A parabolic quantum dot with Dresselhaus coupling in a magnetic field

An electron in the continuum plane has H = ½π² + 18r² + 1.25(σ_xπ_x − σ_yπ_y) − 0.1σ_z, with π = p + 1.75(−y, x) for a field B = 3.5, Pauli matrices σ and ħ = m = e = 1. Enclose E, the second level with J = L_z − σ_z/2 = −1/2.

Bounds, including intermediate ones, are rounded outwards (lower ones down, upper ones up). Relative gaps and percentages come from the printed numbers.

The Fock–Darwin frequencies are Ω = √(36 + 3.0625) = 6.25 and Ω ± B/2 = 8 and 4.5. With n₊ and n₋ circular quanta, L_z = n₊ − n₋ and the energy is 6.25 + 8n₊ + 4.5n₋ − 0.1σ_z. The coupling raises n₊ while turning ↓ to ↑, with the squared element (1.25·8)²(n₊ + 1)/6.25 = 16(n₊ + 1), and raises n₋ while turning ↑ to ↓, with 5.0625(n₋ + 1). The sector is a chain with energies aᵢ and bonds bᵢ from i to i + 1:
i | n₊, n₋, spin | aᵢ | bᵢ²
0 | 0, 0, ↑ | 6.15 | 5.0625
1 | 0, 1, ↓ | 10.85 | 16
2 | 1, 1, ↑ | 18.65 | 81/8
3 | 1, 2, ↓ | 23.35 | 32
4 | 2, 2, ↑ | 31.15 | 15.1875
5 | 2, 3, ↓ | 35.85 | 48
6 | 3, 3, ↑ | 43.65 | 20.25
7 | 3, 4, ↓ | 48.35 | 64

Cutting the chain gives upper bounds. For lower bounds, Cauchy–Schwarz trades each bond b of the tail for shifts −w and −b²/w of its two sites. If the tail then stays above ε, there are at most as many levels below ε as negative pivots dᵢ = aᵢ − ε − bᵢ²/dᵢ₊₁.

Keep 3 sites, with w alternating between 0.87 and 1.6 from b₂ on. Site 3 becomes 23.35 − 1.6 − (81/8)/0.87 ≥ 10.11, and site 4 becomes 31.15 − 0.87 − 32/1.6 ≥ 10.28. Every two sites these rise by 6.7 and 2.5. At ε = 10.06:
  d₂ = 8.59 − 0.87 ≈ 7.72
  d₁ = 0.79 − 16/7.72 ≈ −1.2825
  d₀ = −3.91 + 5.0625/1.2825 ≈ 0.037
With one negative pivot, E ≥ 10.06. The plain cut at ε = 10.21 has
  d₂ = 8.44
  d₁ = 0.64 − 16/8.44 ≈ −1.2557
  d₀ = −4.06 + 5.0625/1.2557 ≈ −0.028
With two negative pivots, E ≤ 10.21.

Keep 6 sites, with w alternating between 1.5 and 0.57 from b₅ on. Site 6 becomes 43.65 − 0.57 − 48/1.5 ≥ 11.080000, and site 7 becomes 48.35 − 1.5 − 20.25/0.57 ≥ 11.323684. Every two sites these rise by 1.8 and 3.6. At ε = 10.068627:
  d₅ = 25.781373 − 1.5 ≈ 24.281373
  d₄ = 21.081373 − 15.1875/24.281373 ≈ 20.455894
  d₃ = 13.281373 − 32/20.455894 ≈ 11.717032
  d₂ = 8.581373 − (81/8)/11.717032 ≈ 7.7172463
  d₁ = 0.781373 − 16/7.7172463 ≈ −1.2919054
  d₀ = −3.918627 + 5.0625/1.2919054 ≈ 0.0000036
With one negative pivot, E ≥ 10.068627. The plain cut at ε = 10.068662 has
  d₅ = 25.781338
  d₄ = 21.081338 − 15.1875/25.781338 ≈ 20.4922491
  d₃ = 13.281338 − 32/20.4922491 ≈ 11.719771974
  d₂ = 8.581338 − (81/8)/11.719771974 ≈ 7.717413342
  d₁ = 0.781338 − 16/7.717413342 ≈ −1.291895516
  d₀ = −3.918662 + 5.0625/1.291895516 ≈ −0.0000014
With two negative pivots, E ≤ 10.068662.

In exact arithmetic, with gaps relative to the oscillator energy 6.25:
sites | first w | lower | upper | relative gap | seconds
2 | 2.1 | 10.0 | 11.8 | 0.29 | 0.04
3 | 0.87 | 10.06 | 10.21 | 0.024 | 0.04
4 | 1.6 | 10.068 | 10.086 | 0.0029 | 0.03
5 | 0.63 | 10.06862 | 10.06920 | 9.3e-5 | 0.04
6 | 1.5 | 10.068627 | 10.068662 | 5.6e-6 | 0.04
8 | 1.5 | 10.068628856 | 10.068628880 | 3.8e-9 | 0.04

The eigenstate's weights on sites 0 to 5 are about 0.2035, 0.6174, 0.1659, 0.0122, 9.4e-4 and 2.4e-5 (uncertified). They give ⟨σ_z⟩ ≈ −0.259. Second-order perturbation theory from site 1 gives 10.85 + 5.0625/4.7 − 16/7.8 ≈ 9.876, which is below the best lower bound by 3.1% of 6.25.

The lowest level at six values of J:
J | without the coupling | lower | upper
3/2 | 14.35 | 11.29598 | 11.29599
1/2 | 6.35 | 4.60171 | 4.60172
−1/2 | 6.15 | 5.04382 | 5.04383
−3/2 | 10.65 | 8.77297 | 8.77298
−5/2 | 15.15 | 12.64270 | 12.64271
−7/2 | 19.65 | 16.59560 | 16.59561
Of these, J = 1/2 is the lowest. Any other J has n₊ ≥ 2 or n₋ ≥ 4, so its quanta carry at least 16. Completing squares with a share 0.35 of that energy absorbs the coupling, and leaves at least 6.25 + 0.65·16 + min(0.1 − 2/0.35, −0.1 − 1.125/0.35) ≥ 11.035, so J = 1/2 is the ground state.